TM gap above band 3 of a hexagonal photonic crystal of round rods, with plane group p3

Light in the plane of an infinite crystal obeys −∇²E = (2πν)² εE, for the field perpendicular to the plane, where ν is 1 over the vacuum wavelength. The cell is spanned by two unit vectors 120° apart. With centres in fractional coordinates, ε = 12 in discs of radius 0.12 centred at (0.35, 0.05), (0.7, 0.65) and (0.95, 0.3); and ε = 1 elsewhere. Bound max ν₃(k) and min ν₄(k) over the Brillouin zone.

Bounds, including that on |k|, are rounded outwards (lower ones down, upper ones up). So are the percentages that bound gap/midgap, which come from the printed bounds on ν.

Wave vectors are listed in the reciprocal basis, so exp(2πi G·r) is periodic for integers G = (h, j), and |G|² = (4/3)[h² + hj + j²]. The discs fill f = 3×π×0.12²/(√3/2) ≈ 0.1567 of the cell. So ε has mean 2.724 and Fourier coefficients 11 × f F S, where F = 2J₁(x)/x at x = 2π|G| × radius, and S is the mean of exp(−2πi G·r) over the centres. These are the first few, with each entry calculated from unrounded values:

G | G² | x | F | S | coefficient
(1, 0) | 4/3 | 0.87 | 0.908 | 0.018 + 0.150i | 0.028 + 0.235i
(1, 1) | 4 | 1.51 | 0.741 | −0.466 − 0.799i | −0.595 − 1.021i
(2, 0) | 16/3 | 1.74 | 0.666 | −0.103 + 0.317i | −0.118 + 0.364i
(1, 2) | 28/3 | 2.30 | 0.468 | −0.301 | −0.243
(2, 1) | 28/3 | 2.30 | 0.468 | 0.420 − 0.087i | 0.339 − 0.070i
(3, 0) | 12 | 2.61 | 0.358 | 0.783 − 0.029i | 0.483 − 0.018i
(2, 2) | 16 | 3.02 | 0.221 | −0.333 + 0.634i | −0.127 + 0.241i

Write [g] for a function's matrix in the kept plane waves. Ritz's method, with [ε], gives upper bounds. By Cauchy–Schwarz, multiplication by a positive g is at least the operator that is [1/g]⁻¹ on those waves and 0 on the rest. Apply that to g = c − ε, with a constant c > 12. The omitted waves then decouple and see ε = c. So replacing [ε] by c − [1/g]⁻¹ gives lower bounds, so long as each omitted wave has |k + G|² ≥ cν².

Symmetry and time reversal leave 1/6 of the zone, a triangle with corners Γ = (0, 0), K′ = (2/3, −1/3) and K = (1/3, 1/3). There |k| ≤ 0.667, so c = (least omitted |G| − 0.667)²/0.85², rounded down, serves up to ν = 0.85. Where a coarse search puts the edges:

waves | next G² | c | ν₃ at Γ | ν₄ at M = (1/2, 0) | time
13 | 16/3 | 3.73 | ≤ 0.502, no lower bound | ≤ 0.821, no lower bound | 4 ms
43 | 52/3 | 16.9 | [0.441, 0.469] | [0.669, 0.768] | 9 ms
121 | 48 | 54.2 | [0.4632, 0.4675] | [0.7389, 0.7469] | 48 ms
349 | 388/3 | 158 | [0.46637, 0.46709] | [0.7442, 0.7458] | 0.7 s

With 349 waves, the symmetry points and corners have:

k | vacuum ν² | ν₃ | ν₄
Γ | 0, 4/3 (×6) | [0.466, 0.468] | [0.796, 0.799]
M = (1/2, 0) | 1/3 (×2), 1 (×2) | [0.446, 0.447] | [0.744, 0.746]
K′ | 4/9 (×3), 16/9 (×3) | [0.385, 0.387] | [0.766, 0.768]

The quadratic form is convex in k. So on a triangle, the top Ritz value in the centre's three lowest states is greatest at a corner, and bounds ν₃ from above. Five triangles give ν₃ ≤ 0.4884:

corners | its ν there
Γ, (1/3, −1/6), (1/6, 1/6) | 0.4884, 0.4628, 0.4628
(1/6, 1/6), (1/3, −1/6), (1/3, 1/12) | 0.4554, 0.4700, 0.4482
(1/6, 1/6), (1/3, 1/12), K | 0.4515, 0.4533, 0.3974
(1/3, −1/6), (1/2, 0), K | 0.4842, 0.4502, 0.4371
(1/3, −1/6), K′, (1/2, 0) | 0.4582, 0.3989, 0.4698

For ν₄, take the lower-bound form, replace it by its tangent in k at the centre, and add a large penalty, of rank three, on its own three lowest states there. The least eigenvalue is then at most ν₄², and concave in k, so it's least at a corner. Five triangles give ν₄ ≥ 0.7212:

corners | its ν there
Γ, (1/3, −1/6), (1/6, 1/6) | 0.7829, 0.7506, 0.7507
(1/6, 1/6), (1/3, −1/6), (1/3, 1/12) | 0.7590, 0.7473, 0.7474
(1/6, 1/6), (1/3, 1/12), K | 0.7609, 0.7451, 0.7500
(1/3, −1/6), (1/2, 0), K | 0.7279, 0.7388, 0.7212
(1/3, −1/6), K′, (1/2, 0) | 0.7546, 0.7505, 0.7217

Now bisect the worst cell repeatedly, each half keeping its parent's bound if that is better.

triangles | max ν₃ ≤ | min ν₄ ≥ | gap/midgap ≥ | time
1 + 1 | 0.5490 | 0.6830 | 21.7% | 0.3 s
5 + 5 | 0.4884 | 0.7212 | 38.4% | 1.7 s
20 + 20 | 0.4674 | 0.7412 | 45.3% | 6.9 s
80 + 80 | 0.4671 | 0.7442 | 45.7% | 28 s

So 0.4671 < ν < 0.7442 has no TM mode. Conversely ν₃ ≥ 0.46637 at Γ and ν₄ ≤ 0.7458 at M = (1/2, 0), which encloses both edges and limits the ratio to 46.2%. Before rounding, the cutoff's uncertainty in those two levels makes up nearly all of the enclosures' combined width. Those two Ritz states hold 94% and 60% of their electric energy where ε = 12.

TE modes fill this gap: band 1 runs from 0 at Γ to above 0.548 at K′ and band 2 runs from below 0.508 at M = (1/2, 0) to above 0.822 at Γ.

With 151 waves and other sizes:

radius | max ν₃ | min ν₄
0.105 | [0.497, 0.504] | [0.803, 0.814]
0.115 | [0.473, 0.479] | [0.758, 0.770]
0.125 | [0.453, 0.458] | [0.713, 0.725]
0.135 | [0.435, 0.439] | [0.670, 0.681]

Raising ε anywhere lowers every frequency, so 0.504 < ν < 0.67 stays free of TM modes even if each radius errs independently by up to 0.015.